The vorticity at which a superconducting disc nucleates in a uniform field

The linearized Ginzburg–Landau operator H = (−i∇ − A)² − 6r² acts on the continuum disc r < 1, with ∂ψ/∂r = 0 at r = 1. The field is B = 2, plus a line of 2/3 flux quanta at the centre, where ψ vanishes, so A_φ = (2/3)/r + r. Which angular factor e^(imφ) has the lowest level E, and what is E?

Bounds are rounded outwards (lower ones down, upper ones up). Gaps come from the printed numbers.

The enclosed flux is Φ = 2/3 + r² quanta, and sector m has the potential (m − Φ)²/r² − 6r². Since 2/3 ≤ Φ ≤ 5/3, any m < 0 or m > 2 has a higher potential everywhere than the nearer of those two, and can't be lowest. Put x = r² and write the radial function as r^|m − 2/3| f(x). For f > 0 obeying the boundary conditions, a sector's lowest level lies within the range of Hf/f (Barta). When its numerator and denominator are expanded in x^j(1 − x)^(n − j), with n the larger degree, Hf/f is a weighted mean of the ratios of their coefficients. Numerical solutions suggest separating the sectors at −1.5.

m = 1: Hf = [−12x f″ − 16f′ − (2 + 15x)f]/3, with f′(1) = −(1/6)f(1).
  f = 5 + 3x − 2x², f′ = 3 − 4x,
  Hf/f = (−58 + 31x − 41x² + 30x³)/(15 + 9x − 6x²).
The ratios are −58/15 ≈ −3.87, −143/54 ≈ −2.65, −153/57 ≈ −2.68, −38/18 ≈ −2.11, all below −1.5.

m = 0: Hf = [−12x f″ − 20f′ + (4 − 15x)f]/3, with f′(1) = −(1/3)f(1).
  f = 4 − x, f′ = −1,
  Hf/f = (36 − 64x + 15x²)/(12 − 3x).
The ratios are 36/12 ≈ 3.00, 8/21 ≈ 0.38, −13/9 ≈ −1.44, all above −1.5.

m = 2: Hf = [−12x f″ − 28f′ − (8 + 15x)f]/3, with f′(1) = −(2/3)f(1).
  f = 5 − 2x, f′ = −2,
  Hf/f = (16 − 59x + 30x²)/(15 − 6x).
The ratios are 16/15 ≈ 1.07, −27/24 ≈ −1.13, −13/9 ≈ −1.44, all above −1.5.

So the ground state has m = 1. Polynomials fitted to flatten Hf/f about the numerical energies, checked exactly, for it and for m = 2, which lies about 1.87 higher:
degree | E ≥ | E ≤ | m = 2 level ≥ | ≤ | E's gap/splitting | seconds
3 | −2.706 | −2.621 | −0.809 | −0.773 | 0.045 | 0.01
4 | −2.6671 | −2.6653 | −0.7936 | −0.7892 | 9.6e-4 | 0.02
6 | −2.6662081 | −2.6662017 | −0.791421 | −0.791409 | 3.4e-6 | 0.02

The candidate sectors' lowest levels are about 0.311 (m = 0), −2.6662 (m = 1) and −0.7914 (m = 2).

The lowest sector as B is scaled, with the flux line fixed:
factor | m | lower | upper
0.3 | 1 | −2.7325 | −2.7324
0.55 | 1 | −2.7742 | −2.7741
0.85 | 1 | −2.7282 | −2.7281
1 | 1 | −2.6663 | −2.6662
1.1 | 1 | −2.6107 | −2.6106
So E is lower at factor 0.55 than at 0.3, although the field is stronger.